Rydberg blockade on a 13-site patch of the square lattice, at detuning Δ = 4

13 atoms sit on a square grid of spacing 1 (dots are empty):
  .  .  1  .  .
  .  2  3  4  .
  5  6  7  8  9
  . 10 11 12  .
  .  . 13  .  .
A radius of 2.1 blockades 42 pairs. No such pair may be doubly excited. In units of half the Rabi frequency, H = −Σ σˣᵢ − Δk on the allowed configurations, where k counts excited atoms and Δ = 4. Bound the lowest energy E₀.

Bounds, including those on Hψ/ψ, ⟨k⟩ and the cliques' levels, are rounded outwards (lower ones down, upper ones up). Widths come from the printed bounds.

Keeping the blockade only inside the cliques {1,3}, {2,5,6,7,10}, {4,8,9,12}, {11,13} enlarges the space, which can only lower the energy. Each clique is then a superatom whose drive grows as √size, with lowest level −(4 + √(16 + 4×5))/2 = −5, −(4 + √(16 + 4×4))/2 > −4.829 and −(4 + √(16 + 4×2))/2 > −4.45, so E₀ ≥ −5 − 4.829 − 2×4.45 = −18.729.

Off-diagonal elements are ≤ 0, so E₀ ≥ min Hψ/ψ for any ψ > 0 (Barta). The N(k) configurations with k excitations leave at most F(k) atoms free to be excited. Take ψ = 1.44ᵏ. Then Hψ/ψ (last column) is lowest for an excited set that leaves the most free:
k | N | such a set | its free atoms | F | −k/1.44 − 4k − 1.44F ≥
0 | 1 | {} | {1…13} | 13 | −18.72
1 | 13 | {1} | {5,6,8…13} | 8 | −16.22
2 | 36 | {1,5} | {8,9,11,12,13} | 5 | −16.59
3 | 28 | {1,5,9} | {11,13} | 2 | −16.97
4 | 5 | {1,5,8,13} | {} | 0 | −18.78
So this ψ gives E₀ ≥ −18.78. From above, ψ = 5.3ᵏ weights the rows by N×28.09ᵏ, mostly k = 3 (16.5%) and k = 4 (82.7%). The unrounded weights give ⟨k⟩ ≥ 3.819657, so E₀ ≤ −(4 + 2/5.3)⟨k⟩ ≤ −16.72.

Now let ψ be any function of k. Barta gives E₀ ≥ −17.92 if every ratio r(k) = ψ(k+1)/ψ(k) has F(k)r(k) ≤ 17.92 − 4k − k/r(k−1). Rounding each down:
  r(0) = 17.92/13 → 1.378
  r(1) = (17.92 − 4 − 1/1.378)/8 → 1.649
  r(2) = (17.92 − 8 − 2/1.649)/5 → 1.741
  r(3) = (17.92 − 12 − 3/1.741)/2 → 2.098
and finally 17.92 − 16 − 4/2.098 ≈ 0.013 ≥ 0. This is a tridiagonal eigenproblem with squared off-diagonals (k+1)F(k) = 13, 16, 15, 8. Rayleigh's upper bound replaces F(k) by its mean (k+1)N(k+1)/N(k), giving 13, 2²×36/13 ≈ 11.1, 3²×28/36 ≈ 7.00, 4²×5/28 ≈ 2.86.

Or each excited atom brings its own factor:
atoms | neighbours | factor | true occupation ≈
1, 5, 9, 13 | 1: {2,3,4,7} | 2.67 | 0.81
2, 4, 10, 12 | 2: {1,3…7,10} | 0.21 | 0.0003
3, 6, 8, 11 | 3: {1,2,4,6,7,8,11} | 1.55 | 0.12
7 | 7: {1…6,8…13} | 0.073 | <0.0001
Of the 83 configurations, none is worse than the first of these three:
  none excited, all free: −4×2.67 − 4×0.21 − 4×1.55 − 0.073 ≥ −17.793
  {1,8,10} excited, none free: −12 − 1/2.67 − 1/1.55 − 1/0.21 ≥ −17.782
  {1,5,9,11} excited, none free: −16 − 3/2.67 − 1/1.55 ≥ −17.769
So E₀ ≥ −17.793, against −18.78 with one factor.

Barta's and Rayleigh's bounds, each optimized separately, with parameters counted after symmetry and widths relative to the 1.3881 that driving provably gains below −16:
  ψ(k), from the two tridiagonal eigenvalues (4 parameters): [−17.9110, −16.7426], 84%
  a factor per excited atom (4 parameters): [−17.7713, −17.3605], 30%
  × a function of k (7 parameters): [−17.6309, −17.3610], 19%
  × a factor per free atom (9 parameters): [−17.4275, −17.3876], 2.9%
  × pair factors at distance 2 in the blockade graph (13 parameters): [−17.4221, −17.3879], 2.5%
  eigenvector (all 83 configurations): [−17.3882, −17.3881]

Eigenvectors also give E₀ ≥ −16.4677 at Δ = 3.75 and −18.3165 at 4.25. By concavity in Δ, the ground state's ⟨k⟩ lies between 4(17.3881 − 16.4677) = 3.6816 and 4(18.3165 − 17.3881) = 3.7136. So a measurement finds one of the 5 maximum independent sets with probability ≥ ⟨k⟩ − 3 ≥ 0.6816 (numerically 0.73).